²⁸Si in the d5/2–s1/2–d3/2 shell model with a contact force, spin 2

²⁸Si is modelled as six protons and six neutrons outside an inert ¹⁶O core, in the finite basis of the orbits 0d5/2, 1s1/2 and 0d3/2 at ε = 0, 0.9 and 5.1 MeV. They interact only through the contact force −C b³ δ(r₁ − r₂), for oscillator orbitals of length b, with C = 100 MeV for pairs of isospin 0 and 80 MeV for isospin 1. Bound E, the lowest of the 13,562 levels with spin I = 2.

Bounds are rounded outwards (lower ones down, upper ones up). Gaps come from the printed numbers, and each set of other percentages is rounded to sum to 100%, counting any unlisted rest.

Diagonal elements of the interaction V, in MeV:
d5/2–d5/2, J = 0…5: −4.00, −2.71, −0.91, −1.52, −0.38, −2.38
d5/2–s1/2, J = 2, 3: −0.79, −1.98 (T = 0) and −0.95, 0 (T = 1)
d5/2–d3/2, J = 1…4: −6.00, −2.38, −1.24, −2.38 (T = 0) and 0, −0.46, 0, −1.52 (T = 1)
s1/2–s1/2, J = 0, 1: −3.25, −4.07
s1/2–d3/2, J = 1, 2: −1.98, −1.19 (T = 0) and 0, −0.63 (T = 1)
d3/2–d3/2, J = 0…3: −2.67, −2.00, −0.53, −2.00
Between J = 0 pairs in d5/2, s1/2, d3/2, V ≈ [−4.00, −1.37, −3.27; −1.37, −3.25, −1.12; −3.27, −1.12, −2.67].

Average over all determinants of protons (d5/2)⁶, neutrons (d5/2)⁶. Pair counts times means of the unrounded V, isospin 0 then 1, are 21·(−2.143) + 45·(−0.800) for d5/2–d5/2. With Σε = 0, this centroid, taken without regard to spin, is −81.00.

H is the sum over 66 pairs of V + (ε₁ + ε₂)/11, whose lowest eigenvalues, with their (J, T), are at least −8.947 (1, 0), −7.107 (0, 1), −3.550 (3, 0), −3.270 (2, 0) and −3.097 (1, 0). So E ≥ 66·(−8.947) ≥ −590.51. By Yang's bound one pair state holds at most 12·14/(2·24) = 7/2 pairs, so filling the multiplets gives E ≥ (21/2)·(−8.947) + (21/2)·(−7.107) + (49/2)·(−3.550) + (35/2)·(−3.270) + 3·(−3.097) ≥ −322.06.

Minimizing ⟨H⟩ over two-body density matrices that obey necessary conditions gives a lower bound. Coupled to good angular momentum, the matrix has 63 entries, with ⟨I²⟩ = 6 (which fixes the spin only on average). D, Q and G require ⟨O†O⟩ ≥ 0 for O = aa, a†a† and a†a, and T1 and T2 require ⟨O†O + OO†⟩ ≥ 0 for a†a†a† and a†a†a, in blocks labelled by the rank and isospin of O. Where a row's optimum clearly violates a block not yet imposed, one is named.
conditions | blocks, largest size | E ≥ | gap | violated eigenvalue | time
D | 10, 5 | −441.27 | 2995% | G(0, 1): −8.9 | 40 ms
DQ | 20, 5 | −407.10 | 2702% | G(0, 1): −5.0 | 40 ms
DG | 22, 8 | −108.12 | 133% | Q(3, 0): −0.099 | 70 ms
DQG | 32, 8 | −107.50 | 128% | T2(5/2, 1/2): −0.24 | 90 ms
+T1 | 45, 22 | −103.81 | 96% | T2(3/2, 1/2): −0.13 | 0.2 s
+T2 | 60, 66 | −98.47 | 50% | – | 1 s
From above, diagonalization (81,122 states, 13 s) gives −92.64. So −98.47 ≤ E ≤ −92.64 MeV, with the lower bound from the +T2 row, whose own certificate isn't printed. Gaps to that upper bound are shares of 11.64 MeV, the trial state's gain below the centroid.

In the trial state, the DQG certificate's squares make up its gap of 14.86 MeV (G 83%, Q 14%, D 3%). Of its 12 G blocks, these matter most. Listed, from unrounded values, are the lowest eigenvalue at the DQ optimum, the MeV lost if the block is dropped, its squares' value in the trial state, and the main transitions in its leading square.
block | eigenvalue | loss | value | transitions
(0, 1) | −5.00 | 32 | 0.99 | 51% d5/2→d5/2, 37% d3/2→d3/2, 12% s1/2→s1/2
(1, 0) | −1.92 | 21 | 0.91 | 51% d3/2→d5/2, 19% d3/2→d3/2, 14% d5/2→d3/2
(1, 1) | −2.03 | 17 | 2.18 | 41% d3/2→d5/2, 24% d5/2→d5/2, 17% d5/2→d3/2
(3, 0) | −2.41 | 8.3 | 2.68 | 35% d3/2→d5/2, 33% d5/2→d5/2, 17% d3/2→d3/2
(2, 1) | −3.60 | 6.3 | 2.11 | 31% d3/2→d5/2, 19% d3/2→s1/2, 18% d5/2→d5/2
(2, 0) | −3.60 | 2.8 | 1.64 | 31% d3/2→s1/2, 30% s1/2→d5/2, 26% d5/2→s1/2
(3, 1) | −1.89 | 1.9 | 1.78 | 30% d5/2→d5/2, 24% s1/2→d5/2, 21% d5/2→s1/2

The orbits' occupations (uncertified), and the number of pairs in the fullest J = 0 isotriplet:
optimum | d5/2 | s1/2 | d3/2 | pairs
DQ | 6.00 | 2.00 | 4.00 | <0.001
DQG | 6.74 | 2.14 | 3.12 | 2.63
+T1 | 7.37 | 2.25 | 2.38 | 2.48
+T2 | 7.48 | 2.52 | 2.00 | 2.08
diagonalization | 7.09 | 2.59 | 2.32 | 2.38

With ⟨H⟩ ≤ −92.64 added, the last rung proves that the lowest state has, on average, 5.16 to 10.57 nucleons in d5/2, 0.06 to 4.00 in s1/2 and 0.27 to 4.13 in d3/2. So d5/2 holds at least 1.43 fewer than the 12 of simple filling.